Hydrogen in a spherical cavity with a harmonic potential: Temple and Lehmann bounds

In atomic units, H = −½∇² − 1/r + 0.005r² acts in the 3D continuum region r < 6, with ψ = 0 at r = 6. Enclose E, the lowest level with ℓ = 2. Levels are counted within that sector.

Bounds, including intermediate ones, are rounded outwards (lower ones down, upper ones up). Gaps and percentages come from the printed numbers.

If E < ρ ≤ E₂, the second level, then (H − E)(H − ρ) ≥ 0. That gives Temple's E ≥ ⟨H⟩ − variance/(ρ − ⟨H⟩) whenever ⟨H⟩ < ρ. The term 0.005r² is at least 0. Removing the wall at r = 6 lowers every level, to the Coulomb level n = 2 + 2 = 4, so E₂ ≥ −1²/(2·4²) = −0.03125. A share 0.22 of the kinetic energy holds −1/r above its level n = 3, −(1/18)/0.22. The other 0.78 sees the empty cavity, whose second level exceeds 1.148, so E₂ ≥ 0.78·1.148 − (1/18)/0.22 ≥ 0.6429. The tangent 1/r ≤ (9/8)/r² + 2/9 turns the empty cavity's Bessel order 5/2 into 2. That function's second positive zero exceeds 8.417, so E₂ ≥ 8.417²/72 − 2/9 ≥ 0.7617. Rounding down, take ρ = 0.76.

Put r = 6x and write the radial function as r² f(x). On 0 < x < 1,
  Hf = [−25x f″ − 150f′ − (300 − 324x³)f]/(1800x).
The measure is x⁶ dx, and f needs f(1) = 0. The first three basis functions are
  f₁ = 1 − x,  Hf₁ = −(1/12)/x + 1/6 + (9/50)x² − (9/50)x³
  f₂ = x − x²,  Hf₂ = −(1/12)/x + 1/36 + (1/6)x + (9/50)x³ − (9/50)x⁴
  f₃ = x² − x³,  Hf₃ = −7/36 + (1/6)x + (1/6)x² + (9/50)x⁴ − (9/50)x⁵
i, j | ⟨fᵢ, fⱼ⟩ | ⟨fᵢ, Hfⱼ⟩ | ⟨Hfᵢ, Hfⱼ⟩
1, 1 | 1/252 | 1879/1386000 | 548797/540540000
1, 2 | 1/360 | 9143/8316000 | 3546233/3243240000
2, 2 | 1/495 | 15557/16216200 | ≈0.00123894390
1, 3 | 1/495 | 931/1029600 | 6135929/5405400000
2, 3 | 1/660 | 53917/64864800 | ≈0.00132966001
3, 3 | 1/858 | 2761/3685500 | ≈0.00146482950

Alone, f₁ has ⟨H⟩ = 1879/5500 ≈ 0.342 and variance 0.1391. Subtracting 0.1391/0.418 ≈ 0.333 gives E ≥ 0.009.
The 2×2 secular equation ε² − 1.45594ε + 0.305385 ≈ 0 has roots 0.25410 and 1.2019 (rounded up), so E ≤ 0.25410. Lehmann's vector, which maximizes the Temple bound, is near
  f = 5f₁ − 4f₂ = 5 − 9x + 4x²,
  Hf = −(1/12)/x + 13/18 − (2/3)x + (9/10)x² − (81/50)x³ + (18/25)x⁴,
with ⟨H⟩ = 170731/662220 ≈ 0.2578 and variance 0.005430. Subtracting 0.005430/0.5022 ≈ 0.0108 gives E ≥ 0.2470.
The 3×3 secular equation ε³ − 3.78495ε² + 3.21213ε − 0.582946 ≈ 0 has roots 0.25057, 0.87477 and 2.6597 (rounded up), so E ≤ 0.25057. Lehmann's vector is near
  f = 17f₁ − 24f₂ + 9f₃ = 17 − 41x + 33x² − 9x³,
  Hf = (7/12)/x + 5/12 − (5/2)x + (114/25)x² − (369/50)x³ + (297/50)x⁴ − (81/50)x⁵,
with ⟨H⟩ = 22994/91745 ≈ 0.250629 and variance 9.450e-5. Subtracting 9.450e-5/0.5094 ≈ 0.000186 gives E ≥ 0.250443.

More polynomials close the gap, which is given relative to Δ = E₂ − E ≈ 0.618:
functions | Ritz upper | Temple with Ritz's vector | Lehmann lower | gap/Δ | seconds
1 | 0.35 | 0.00 | 0.00 | 0.57 | 0.001
2 | 0.2541 | 0.2261 | 0.2476 | 0.011 | 0.002
3 | 0.25057 | 0.25044 | 0.25045 | 1.9e-4 | 0.003
4 | 0.250552 | 0.250347 | 0.250471 | 1.3e-4 | 0.004
6 | 0.25054094 | 0.25054056 | 0.25054076 | 2.9e-7 | 0.007
8 | 0.250540926539 | 0.250540926334 | 0.250540926443 | 1.6e-10 | 0.01

The lower bound that each floor gives, with three functions (the last is min Hψ/ψ for a polynomial with one node):
floor | ρ | Lehmann
free atom | −0.03125 | no bound
shared kinetic energy | 0.6429 | 0.250416
inverse-square tangent | 0.7617 | 0.250452
local energy | 0.868 | 0.250479
At ρ = 0.76, raising the lower bound from 0.25045 to 0.250540926443 closes 76% of the 3-function gap.

Local-energy bounds on the same level as the outer wall moves:
outer wall's r | lower | upper
4.2 | 0.58041 | 0.58042
5.4 | 0.31642 | 0.31643
6 | 0.25054 | 0.25055
7.8 | 0.16346 | 0.16347